Blume–Emery–Griffiths model on the lattice of corner-sharing octahedra, with J₁, J₂′, K₁, h and D

The infinite lattice of corner-sharing octahedra consists of the integer points (x, y, z) with exactly one odd coordinate, with metric R² = x² + y² + z². Each site has a spin S = 0 or ±1, and H = Σ J SᵢSⱼ + Σ K Sᵢ²Sⱼ² + Σ D Sᵢ² − Σ h Sᵢ, counting each pair once, with couplings labelled by symmetry class.

class | R² | example | pairs per site
1 | 2 | (1,0,0) to (0,1,0) | 4
2′ | 4 | (−1,0,0) to (1,0,0), ends share 4 class-1 neighbours | 1

Bound the ground-state energy per site, E₀, for (J₁, J₂′, K₁, h, D) = (3, 2, −3, 23, 11), (4, 2, −2, 1, −1), (12, 13, −4, 32, 30) and (12, 8, −1, 83, 13).

With spatial averages M = ⟨S⟩, Q = ⟨S²⟩, C = ⟨SᵢSⱼ⟩ and X = ⟨Sᵢ²Sⱼ²⟩, the energy per site is E = 4J₁C₁ + J₂′C₂′ + 4K₁X₁ − hM + DQ. An inequality that holds in every state of a small cluster can be averaged over all the cluster's symmetry images. That makes it a linear constraint on these moments in any configuration, periodic or not. Below, a, b, c, … are the values on a cluster's sites, in order, and brackets give the classes of their pairs. Each step adds a constraint that the last optimum violates, and minimizes E again. The steps were picked from a wider search, with the final certificate known.

For (3, 2, −3, 23, 11), E = −23M + 11Q + 12C₁ + 2C₂′ − 12X₁. Term by term, E ≥ −49 at the moments (M, Q, C₁, C₂′, X₁) = (1, 0, −1, −1, 1).
On the site a (1,0,0), the integer N = a has ⟨N⟩ = M and ⟨N²⟩ = Q, so N(N−1) ≥ 0 gives L₁ = −M + Q ≥ 0. It was −1 at the last optimum; now linear programming gives E ≥ −38 at (1, 1, −1, −1, 1).
On (1,0,0), (0,1,0) [in class 1], (a+b)(a+b−1) ≥ 0 gives L₂ = −M + Q + C₁ ≥ 0. It was −1; now E ≥ −26 at (1, 1, 0, −1, 1).
On the sites of L₂, (a+b−1)(a+b−2) ≥ 0 gives L₃ = 1 − 3M + Q + C₁ ≥ 0. It was −1; now E ≥ −41/2 at (1/2, 1, −1/2, −1, 1).
On (−1,0,0), (1,0,0) [in class 2′], (a+b−1)(a+b−2) ≥ 0 gives L₄ = 1 − 3M + Q + C₂′ ≥ 0. It was −1/2; now E ≥ −39/2 at (1/2, 1, −1/2, −1/2, 1).
On the sites of L₂, −a − b + a² + b² + ab − a²b² ≥ 0 in all 3² states, so L₅ = −2M + 2Q + C₁ − X₁ ≥ 0. It was −1/2; now E ≥ −15 at (0, 1, −1, −1, 1).
On the regular octahedron a (0,0,−1), b (0,−1,0), c (−1,0,0), d (1,0,0), e (0,1,0), f (0,0,1) [ab, ac, ad, ae, bc, bd, bf, ce, cf, de, df, ef in class 1; af, be, cd in 2′], N = a+b+c+d+e+f has ⟨N⟩ = 6M and ⟨N²⟩ = 6Q + 24C₁ + 6C₂′, so (N−3)(N−4) ≥ 0 gives L₆ = 2 − 7M + Q + 4C₁ + C₂′ ≥ 0. It was −2; now E ≥ −47/4 at (3/4, 1, 1/2, 1/4, 1).
On the sites of L₄, −a − b + ab ≥ −1 in all 3² states, so L₇ = 1 − 2M + C₂′ ≥ 0. It was −1/4; now E ≥ −35/3 at (2/3, 1, 1/3, 1/3, 1).
The certificate is E + 35/3 = (16/3)L₅ + (5/3)L₆ + (1/3)L₇ + (4/3)(1 − Q) + (20/3)(1 − X₁), in which no term is negative. From above, a search of periodic cells suggests S = −1 at (0,0,1); otherwise S = +1, with periods (2,2,0), (2,0,2), (0,2,2) (6-site cell). Per cell SᵢSⱼ sums to 8 over 24 and 2 over 6 pairs, which matches the optimum, so E₀ = −35/3.
Relative to the ordering energy (a uniformly random configuration’s energy minus this one’s), 2 + 35/3 = 41/3, the gap went 273%, 193%, 105%, 65%, 57%, 24%, 0.61%, 0, and dropping one constraint reopens it to 32% (L₅), 24% (L₆) or 0.61% (L₇). For general couplings the multipliers are (4h − 20J₁ − 8J₂′)/3 on L₅, (8J₁ + 2J₂′ − h)/3 on L₆, (J₂′ + h − 8J₁)/3 on L₇, (7h − 32J₁ − 14J₂′ − 3D)/3 on (1 − Q) and (20J₁ + 8J₂′ − 12K₁ − 4h)/3 on (1 − X₁). Varying h alone, the proof holds for 157/7 ≤ h ≤ 28. Above 28 the structure is beaten by S = +1 everywhere, with moments (1, 1, 1, 1, 1).

For (4, 2, −2, 1, −1), E = −M − Q + 16C₁ + 2C₂′ − 8X₁. With L₁ to L₇, E ≥ −187/7 at (−2/7, 1, −1, −1, 1).
On (1,0,0), (0,1,0), (0,0,1) [all pairs in class 1], (a+b+c)(a+b+c+1) ≥ 0 gives L₈ = M + Q + 2C₁ ≥ 0. It was −9/7; now E ≥ −19 at (0, 1, −1/2, −1, 1).
On (−1,0,0), (1,0,0), (0,1,0) [ac, bc in 1; ab in 2′], (a+b+c)(a+b+c−1) ≥ 0 gives L₉ = −3M + 3Q + 4C₁ + 2C₂′ ≥ 0. It was −1; now E ≥ −238/13 at (1/13, 1, −7/13, −4/13, 1).
On the sites of L₈, (a+b+c)(a+b+c−1) ≥ 0 gives L₁₀ = −M + Q + 2C₁ ≥ 0. It was −2/13; now E ≥ −18 at (0, 1, −1/2, −1/2, 1).
On the sites of L₈, 2a² + 2b² + 2c² + 3ab + 3ac + 3bc − a²b² − a²c² − b²c² ≥ 0 in all 3³ states, so L₁₁ = 2Q + 3C₁ − X₁ ≥ 0. It was −1/2; now E ≥ −146/9 at (−1/9, 1, −1/3, −1, 1).
On the sites of L₆, N = a+b+c+d+e+f has ⟨N⟩ = 6M and ⟨N²⟩ = 6Q + 24C₁ + 6C₂′, so N(N−1) ≥ 0 gives L₁₂ = −M + Q + 4C₁ + C₂′ ≥ 0. It was −11/9; now E ≥ −14 at (−1/3, 1, −1/3, 0, 1).
On the sites of L₆, N = a+b+c+d+e+f has ⟨N⟩ = 6M and ⟨N²⟩ = 6Q + 24C₁ + 6C₂′, so N(N+1) ≥ 0 gives L₁₃ = M + Q + 4C₁ + C₂′ ≥ 0. It was −2/3; now E ≥ −41/3 at (0, 1, −1/3, 1/3, 1).
The certificate is E + 41/3 = (8/3)L₁₁ + (3/2)L₁₂ + (1/2)L₁₃ + (25/3)(1 − Q) + (16/3)(1 − X₁). Take S = −1 at (1,0,0), (0,1,0), (1,0,2); otherwise S = +1, with periods (2,2,0), (2,0,2), (0,2,2) (6-site cell). Per cell SᵢSⱼ sums to −8 over 24 and 2 over 6 pairs, which matches the optimum, so E₀ = −41/3.
Relative to the ordering energy, −38/9 + 41/3 = 85/9, the gap went 138%, 56%, 49%, 46%, 27%, 3.5%, 0, and dropping one constraint reopens it to 14% (L₁₁), 7.9% (L₁₂) or 3.5% (L₁₃). As M = −(1/2)L₁₂ + (1/2)L₁₃, any configuration within ε of E₀ has −(1/3)ε ≤ M ≤ ε.

For (12, 13, −4, 32, 30), E = −32M + 30Q + 48C₁ + 13C₂′ − 16X₁. With L₁ to L₁₃, E ≥ −9 at (1/18, 1/2, 1/9, −8/9, 1).
On a (0,−1,0), b (−1,0,0), c (1,0,0), d (0,1,0), e (0,0,1), add these lines, whose means follow the arrows:
  −4(a + b + c + d + e) → −20M
  4(a² + b² + c² + d² + e²) → 20Q
  2(ab + ac + ae + bd + be + cd + ce + de) → 16C₁
  2(ad + bc) → 4C₂′
  −(a²b² + a²c² + b²d² + c²d²) − 2(a²e² + b²e² + c²e² + d²e²) → −12X₁
Over 3⁵ states the least sum is 0, so L₁₄ = −5M + 5Q + 4C₁ + C₂′ − 3X₁ ≥ 0. It was −11/9; now E ≥ −7/2 at (1/4, 1, −1/16, −1/2, 1).
On the regular octahedron a (0,0,−1), b (0,−1,0), c (−1,0,0), d (1,0,0), e (0,1,0), f (0,0,1), add:
  −4(a + b + c + d + e + f) → −24M
  4(a² + b² + c² + d² + e² + f²) → 24Q
  4(ab + ac + ad + ae + bc + bd + bf + ce + cf + de + df + ef) → 48C₁
  4(af + be + cd) → 12C₂′
  −(a²b² + a²c² + a²d² + a²e² + b²c² + b²d² + b²f² + c²e² + c²f² + d²e² + d²f² + e²f²) → −12X₁
Over 3⁶ states the least sum is 0, so L₁₅ = −2M + 2Q + 4C₁ + C₂′ − X₁ ≥ 0. It was −1/4; now E ≥ −1 at (5/13, 1, −1/52, −3/13, 12/13).
The certificate is E + 1 = L₇ + 2L₁₄ + 10L₁₅. Take S = −1 at (1,0,0), (0,0,1); otherwise S = +1, with periods (2,2,0), (2,0,2), (0,2,2) (6-site cell). Per cell SᵢSⱼ sums to 0 over 24 and −2 over 6 pairs, and the moments are (1/3, 1, 0, −1/3, 1), so E₀ = −1.
Relative to the ordering energy, 116/9 + 1 = 125/9, the gap went 58%, 18%, 0, and dropping one constraint reopens it to 4.8% (L₇), 14% (L₁₄) or 18% (L₁₅). The simpler choice of S = 0 everywhere has moments (0, 0, 0, 0, 0), so the certificate's nonzero term is L₇ = 1, and it lies 1 above the lower bound.

For (12, 8, −1, 83, 13), E = −83M + 13Q + 48C₁ + 8C₂′ − 4X₁. With L₁ to L₁₅, E ≥ −151/5 at (2/5, 1, −3/10, 1, 9/10).
On the sites of L₂, −a² − b² + a²b² ≥ −1 in all 3² states, so L₁₆ = 1 − 2Q + X₁ ≥ 0. It was −1/10; now E ≥ −115/4 at (3/8, 7/8, −1/4, 3/4, 3/4).
On the sites of L₈, (a+b+c−1)(a+b+c−2) ≥ 0 gives L₁₇ = 2 − 9M + 3Q + 6C₁ ≥ 0. It was −1/4; now E ≥ −86/3 at (5/12, 11/12, −1/6, 2/3, 5/6).
On the sites of L₁₅, add:
  −9(a + b + c + d + e + f) → −54M
  4(a² + b² + c² + d² + e² + f²) → 24Q
  3(ab + ac + ad + ae + bc + bd + bf + ce + cf + de + df + ef) → 36C₁
  3(af + be + cd) → 9C₂′
  −(a²b² + a²c² + a²d² + a²e² + b²c² + b²d² + b²f² + c²e² + c²f² + d²e² + d²f² + e²f²) → −12X₁
Over 3⁶ states the least sum is −9, so L₁₈ = 3 − 18M + 8Q + 12C₁ + 3C₂′ − 4X₁ ≥ 0. It was −1/2; now E ≥ −28 at (1/2, 5/6, 0, 2/3, 2/3).
The certificate is E + 28 = 14L₅ + 4L₆ + (46/3)L₁₆ + (1/3)L₁₇ + (4/3)L₁₈. Take S = −1 at (0,1,0); S = 0 at (0,1,2); otherwise S = +1, with periods (2,2,0), (2,0,2), (0,2,2) (6-site cell). Per cell SᵢSⱼ sums to 0 over 24 and 4 over 6 pairs, which matches the optimum, so E₀ = −28.
Relative to the ordering energy, 62/9 + 28 = 314/9, the gap went 6.3%, 2.1%, 1.9%, 0, and dropping one constraint reopens it to 6.7% (L₅), 3.8% (L₆), 4.8% (L₁₆), 0.48% (L₁₇) or 1.9% (L₁₈). For general couplings the multipliers are h − 4J₁ − 2J₂′ − 8K₁ − D on L₅, (2J₂′ + 8K₁ + h + D − 8J₁)/2 on L₆, (4J₁ − 6J₂′ − 28K₁ + h − 5D)/3 on L₁₆, (8J₁ − 2J₂′ + 8K₁ − h + D)/6 on L₁₇ and (8J₁ − 8K₁ − h − D)/6 on L₁₈. Varying D alone, the proof holds for 11 ≤ D ≤ 21. Below 11 the structure is beaten by S = −1 at (0,0,1); otherwise S = +1, with periods (2,2,0), (2,0,2), (0,2,2) (6-site cell), with moments (2/3, 1, 1/3, 1/3, 1). Above 21 it is beaten by S = 0 where z ≡ 1 mod 2; otherwise S = +1 (3-site cell), with moments (2/3, 2/3, 1/3, 2/3, 1/3).

The searches whose results were kept took 0.8 s.